Magnetization curves of an Ising model on the bcc lattice, with J₁, J₂, J₃, J₄ and J₅

The infinite bcc lattice consists of the integer points (x, y, z) with all three coordinates even or all odd, with metric R² = x² + y² + z². Each site has a spin σ = ±1, and H = Σ J σᵢσⱼ, counting each pair once, with couplings labelled by symmetry class.

class | R² | example | pairs per site
1 | 3 | (0,0,0) to (1,1,1) | 4
2 | 4 | (0,0,0) to (2,0,0) | 3
3 | 8 | (0,0,0) to (2,2,0) | 6
4 | 11 | (0,0,0) to (3,1,1) | 12
5 | 12 | (0,0,0) to (2,2,2) | 4

Bound the least energy per site E₀ at each magnetization M from 0 to 1/2, for (J₁, J₂, J₃, J₄, J₅) = (12, 9, 1, 1, 1).

With spatial averages M = ⟨σ⟩ and C = ⟨σᵢσⱼ⟩, the energy per site is E = 4J₁C₁ + 3J₂C₂ + 6J₃C₃ + 12J₄C₄ + 4J₅C₅. An inequality that holds in every state of a small cluster can be averaged over all the cluster's symmetry images. That makes it a linear constraint on these moments in any configuration, periodic or not. Below, a, b, c, … are the values on a cluster's sites, in order, and brackets give the classes of their pairs. Coexisting domains of two structures attain the chord between their points (M, E). Kanamori's method proves a chord to be E₀ by writing E minus the chord as a sum of nonnegative terms.

For (12, 9, 1, 1, 1), E = 48C₁ + 27C₂ + 6C₃ + 12C₄ + 4C₅. A search of periodic cells suggests these structures, with moments (M, C₁, C₂, C₃, C₄, C₅):
I: σ = −1 only where x + y + z ≡ 0, 1 mod 4 (4-site cell, B32 order); (0, 0, −1, 1, 0, −1); E = −25
II: σ = −1 only at (0,0,0), (2,2,0), (3,1,1), (1,3,1), (2,0,2), (0,2,2), (3,3,3), with periods (4,0,0), (0,4,0), (0,0,4) (16-site cell); (1/8, 0, −3/4, 3/4, 0, −3/4); E = −75/4
III: σ = −1 only at (0,0,0), (0,2,2), (1,1,3), with periods (2,2,0), (2,−2,0), (0,0,4) (8-site cell); (1/4, 0, −1/2, 2/3, 0, −1/2); E = −23/2
IV: σ = −1 only at (0,0,0), (2,2,0), (2,0,2), (0,2,2), (3,3,3), with periods (4,0,0), (0,4,0), (0,0,4) (16-site cell); (3/8, 0, −1/4, 3/4, 0, −1/4); E = −13/4
V: σ = −1 only where x + y + z ≡ 0 mod 4 (4-site cell, D0₃ order); (1/2, 0, 0, 1, 0, 0); E = 6

On the pair a (0,0,0), b (2,0,0) [in class 2], L₁ = ⟨(1−a)(1−b)⟩ = 1 − 2M + C₂ ≥ 0.
On the tetrahedron a (3,1,−1), b (0,0,0), c (0,2,0), d (3,1,1) [ad, bc in class 2; ab, ac, bd, cd in 4], ⟨(a+b+c+d−1)²⟩ = 5 − 8M + 4C₂ + 8C₄ ≥ 1, as the sum is odd, so L₂ = 1 − 2M + C₂ + 2C₄ ≥ 0.
On the tetrahedron a (0,0,0), b (2,0,0), c (1,−1,1), d (1,1,1) [ac, ad, bc, bd in 1; ab, cd in 2], ⟨(a+b+c+d−1)²⟩ = 5 − 8M + 8C₁ + 4C₂ ≥ 1, so L₃ = 1 − 2M + 2C₁ + C₂ ≥ 0.
On a (−1,−1,−1), b (0,0,0), c (2,0,0), d (1,1,1) [ab, bd, cd in 1; bc in 2; ac in 4; ad in 5], ⟨(a+b+c+d−1)²⟩ = 5 − 8M + 6C₁ + 2C₂ + 2C₄ + 2C₅ ≥ 1, so L₄ = 2 − 4M + 3C₁ + C₂ + C₄ + C₅ ≥ 0.
On a (−1,1,−1), b (1,1,−1), c (0,0,0), d (2,0,0), e (0,2,0), f (2,2,0), g (−1,1,1), k (1,1,1), add these lines, whose means follow the arrows:
  −(a + b + c + d + e + f + g + k) → −8M
  ac + ae + bc + bd + be + bf + cg + ck + dk + eg + ek + fk → 12C₁
  ab + ag + bk + cd + ce + df + ef + gk → 8C₂
  ak + bg + cf + de → 4C₃
  ad + af + dg + fg → 4C₄
Over 2⁸ states the least sum is −4, so L₅ = 1 − 2M + 3C₁ + 2C₂ + C₃ + C₄ ≥ 0.
Chord I–II is exact, as E − (50M − 25) = L₁ + L₂ + 9L₃ + 4L₄ + 6L₅ ≥ 0.
On a (−1,1,−1), b (1,1,−1), c (0,0,0), d (2,0,0), e (0,2,0), f (2,2,0), g (−1,1,1), k (1,1,1), l (0,0,2), add:
  −2(a + b + c + d + e + f + g + k + l) → −18M
  ac + ae + bc + bd + be + bf + cg + ck + dk + eg + ek + fk + gl + kl → 14C₁
  ab + ag + bk + cd + ce + cl + df + ef + gk → 9C₂
  ak + bg + cf + de + dl + el → 6C₃
  ad + af + al + bl + dg + fg → 6C₄
  fl → C₅
Over 2⁹ states the least sum is −6, so L₆ = 6 − 18M + 14C₁ + 9C₂ + 6C₃ + 6C₄ + C₅ ≥ 0.
Chord II–III is not proved: E − (58M − 133/5) = L₁ + (7/5)L₂ + (59/5)L₃ + (16/5)L₄ + (6/5)L₅ + (4/5)L₆ ≥ 0 falls 3/5 short, at moments (1/5, 0, −3/5, 3/5, 0, −3/5) for which no structure was found.
On the sites of L₅, add:
  −3(a + b + c + d + e + f + g + k) → −24M
  ac + ae + bc + bd + be + bf + cg + ck + dk + eg + ek + fk → 12C₁
  ab + ag + bk + cd + ce + df + ef + gk → 8C₂
  ak + bg + cf + de → 4C₃
  ad + af + dg + fg → 4C₄
Over 2⁸ states the least sum is −8, so L₇ = 2 − 6M + 3C₁ + 2C₂ + C₃ + C₄ ≥ 0.
On the sites of L₆, add:
  −3(a + b + d + e + f + g + k + l) − 6c → −30M
  2(ac + bc + cg + ck) + ae + bd + be + bf + dk + eg + ek + fk + gl + kl → 18C₁
  2(cd + ce + cl) + ab + ag + bk + df + ef + gk → 12C₂
  2cf + ak + bg + de + dl + el → 7C₃
  ad + af + al + bl + dg + fg → 6C₄
  fl → C₅
Over 2⁹ states the least sum is −10, so L₈ = 10 − 30M + 18C₁ + 12C₂ + 7C₃ + 6C₄ + C₅ ≥ 0.
Chord III–IV is not proved: E − (66M − 143/5) = (1/5)L₁ + (9/5)L₂ + (57/5)L₃ + (16/5)L₄ + (2/5)L₇ + (4/5)L₈ ≥ 0 falls 3/5 short, at moments (3/10, 0, −2/5, 3/5, 0, −2/5) for which no structure was found.
Chord IV–V is exact, as E − (74M − 31) = L₁ + L₂ + 9L₃ + 4L₄ + 6L₇ ≥ 0.

So in a field, with energy E − hM, M = 0 for 0 < h < 50. This leaves out the structures next to an unproved chord. A linear program at fixed M also bounds E₀, starting from the range that the one-site moment leaves each term alone (Fréchet's inequalities). The table gives its bound at the M of I, II, III, IV and V as larger clusters are admitted, and the worst gap there, relative to the 25 by which I beats a random arrangement with the same M, which has E = 0.

M | 0 | 1/8 | 1/4 | 3/8 | 1/2 | gap
each term alone (Fréchet) | −97 | −291/4 | −97/2 | −97/4 | 0 | 288%
plus L on ≤ 4 sites | −37 | −111/4 | −37/2 | −37/4 | 0 | 48%
plus L on ≤ 8 sites | −25 | −75/4 | −25/2 | −13/4 | 6 | 4.0%
plus L on ≤ 9 sites | −25 | −75/4 | −12 | −13/4 | 6 | 2.0%

The searches whose results were kept took 0.8 s, with candidate clusters and inequalities already listed.